Kerr modes with pair creation on a triangle

The a are boson annihilation operators, with no limit on the numbers n = a†a. Enclose the lowest eigenvalue E₀ of
  (a) H = 3a₁†²a₁² + 3a₂†²a₂² + 3a₃†²a₃² − (2a₁a₂ + 2a₁a₃ + 8a₁² + 2a₂a₃ + 8a₂² + 8a₃² + h.c.)
  (b) H = a₁†²a₁² + a₂†²a₂² + a₃†²a₃² − (4a₁a₂ + 4a₁a₃ + 8a₁² + 4a₂a₃ + 8a₂² + 8a₃² + h.c.)
  (c) H = −8a₁†a₁ − 8a₂†a₂ − 8a₃†a₃ + a₁†²a₁² + a₂†²a₂² + a₃†²a₃² − (3a₁a₂ + 3a₁a₃ + 3a₁² + 3a₂a₃ + 3a₂² + 3a₃² + h.c.)
  (d) H = 4a₁†a₁ + 4a₂†a₂ + 4a₃†a₃ + a₁†²a₁² + a₂†²a₂² + a₃†²a₃² − (3a₁a₂ + 3a₁a₃ + 3a₁² + 3a₂a₃ + 3a₂² + 3a₃² + h.c.)

Bounds are rounded outwards (lower ones down, upper ones up). Percentages come from the rounded numbers as printed.

(a) With |A|² = A†A, put each term that changes the n's into a square:
  2|a₁ − a₂†|² = 2 + 2a₁†a₁ + 2a₂†a₂ − (2a₁a₂ + h.c.)
  2|a₁ − a₃†|² = 2 + 2a₁†a₁ + 2a₃†a₃ − (2a₁a₃ + h.c.)
  2|a₂ − a₃†|² = 2 + 2a₂†a₂ + 2a₃†a₃ − (2a₂a₃ + h.c.)
  (4/7)|−7 + 2a₁²|² = 28 + (16/7)a₁†²a₁² − (8a₁² + h.c.)
  (4/7)|−7 + 2a₂²|² = 28 + (16/7)a₂†²a₂² − (8a₂² + h.c.)
  (4/7)|−7 + 2a₃²|² = 28 + (16/7)a₃†²a₃² − (8a₃² + h.c.)
Since a†²a² = n(n − 1), what is left is −90 and a function of each whole number n:
  (5/7)n₁(n₁ − 1) − 4n₁ ≥ −54/7, at n₁ = 3
  (5/7)n₂(n₂ − 1) − 4n₂ ≥ −54/7, at n₂ = 3
  (5/7)n₃(n₃ − 1) − 4n₃ ≥ −54/7, at n₃ = 3
The squares are nonnegative, so adding all this gives E₀ ≥ −792/7 ≥ −113.1429.

For an upper bound, take coherent states with α = (1.8, 1.8, 1.8), which replace each a and a† by its α. Then ⟨H⟩ = 3·10.4976 + 3·10.4976 + 3·10.4976 − 4·3.24 − 4·3.24 − 16·3.24 − 4·3.24 − 16·3.24 − 16·3.24 = −99.9216.

Hence −113.1429 ≤ E₀ ≤ −99.9216, a gap of 13% of the trial energy's depth below the vacuum (at 0).

(b) Take
  4|a₁ − a₂†|² = 4 + 4a₁†a₁ + 4a₂†a₂ − (4a₁a₂ + h.c.)
  4|a₁ − a₃†|² = 4 + 4a₁†a₁ + 4a₃†a₃ − (4a₁a₃ + h.c.)
  4|a₂ − a₃†|² = 4 + 4a₂†a₂ + 4a₃†a₃ − (4a₂a₃ + h.c.)
  (2/3)|−12 + a₁²|² = 96 + (2/3)a₁†²a₁² − (8a₁² + h.c.)
  (2/3)|−12 + a₂²|² = 96 + (2/3)a₂†²a₂² − (8a₂² + h.c.)
  (2/3)|−12 + a₃²|² = 96 + (2/3)a₃†²a₃² − (8a₃² + h.c.)
What is left is −300 and
  (1/3)n₁(n₁ − 1) − 8n₁ ≥ −52, at n₁ = 12
  (1/3)n₂(n₂ − 1) − 8n₂ ≥ −52, at n₂ = 12
  (1/3)n₃(n₃ − 1) − 8n₃ ≥ −52, at n₃ = 12
So E₀ ≥ −456.

For an upper bound, take coherent states with α = (3.5, 3.5, 3.5). Then ⟨H⟩ = 150.0625 + 150.0625 + 150.0625 − 8·12.25 − 8·12.25 − 16·12.25 − 8·12.25 − 16·12.25 − 16·12.25 = −431.8125.

Hence −456 ≤ E₀ ≤ −431.8125, a gap of 5.6% of the trial energy's depth below the vacuum (at 0).

(c) Take
  3|a₁ − a₂†|² = 3 + 3a₁†a₁ + 3a₂†a₂ − (3a₁a₂ + h.c.)
  3|a₁ − a₃†|² = 3 + 3a₁†a₁ + 3a₃†a₃ − (3a₁a₃ + h.c.)
  3|a₂ − a₃†|² = 3 + 3a₂†a₂ + 3a₃†a₃ − (3a₂a₃ + h.c.)
  (3/10)|−10 + a₁²|² = 30 + (3/10)a₁†²a₁² − (3a₁² + h.c.)
  (3/10)|−10 + a₂²|² = 30 + (3/10)a₂†²a₂² − (3a₂² + h.c.)
  (3/10)|−10 + a₃²|² = 30 + (3/10)a₃†²a₃² − (3a₃² + h.c.)
What is left is −99 and
  (7/10)n₁(n₁ − 1) − 14n₁ ≥ −77, at n₁ = 10
  (7/10)n₂(n₂ − 1) − 14n₂ ≥ −77, at n₂ = 10
  (7/10)n₃(n₃ − 1) − 14n₃ ≥ −77, at n₃ = 10
So E₀ ≥ −330.

For an upper bound, take coherent states with α = (3, 3, 3). Then ⟨H⟩ = −8·9 − 8·9 − 8·9 + 81 + 81 + 81 − 6·9 − 6·9 − 6·9 − 6·9 − 6·9 − 6·9 = −297.

Hence −330 ≤ E₀ ≤ −297, a gap of 11% of the trial energy's depth below the vacuum (at 0).

(d) Take
  3|a₁ − a₂†|² = 3 + 3a₁†a₁ + 3a₂†a₂ − (3a₁a₂ + h.c.)
  3|a₁ − a₃†|² = 3 + 3a₁†a₁ + 3a₃†a₃ − (3a₁a₃ + h.c.)
  3|a₂ − a₃†|² = 3 + 3a₂†a₂ + 3a₃†a₃ − (3a₂a₃ + h.c.)
  (3/4)|−4 + a₁²|² = 12 + (3/4)a₁†²a₁² − (3a₁² + h.c.)
  (3/4)|−4 + a₂²|² = 12 + (3/4)a₂†²a₂² − (3a₂² + h.c.)
  (3/4)|−4 + a₃²|² = 12 + (3/4)a₃†²a₃² − (3a₃² + h.c.)
What is left is −45 and
  (1/4)n₁(n₁ − 1) − 2n₁ ≥ −5, at n₁ = 4
  (1/4)n₂(n₂ − 1) − 2n₂ ≥ −5, at n₂ = 4
  (1/4)n₃(n₃ − 1) − 2n₃ ≥ −5, at n₃ = 4
So E₀ ≥ −60.

For an upper bound, take coherent states with α = (2, 2, 2). Then ⟨H⟩ = 4·4 + 4·4 + 4·4 + 16 + 16 + 16 − 6·4 − 6·4 − 6·4 − 6·4 − 6·4 − 6·4 = −48.

Hence −60 ≤ E₀ ≤ −48, a gap of 25% of the trial energy's depth below the vacuum (at 0).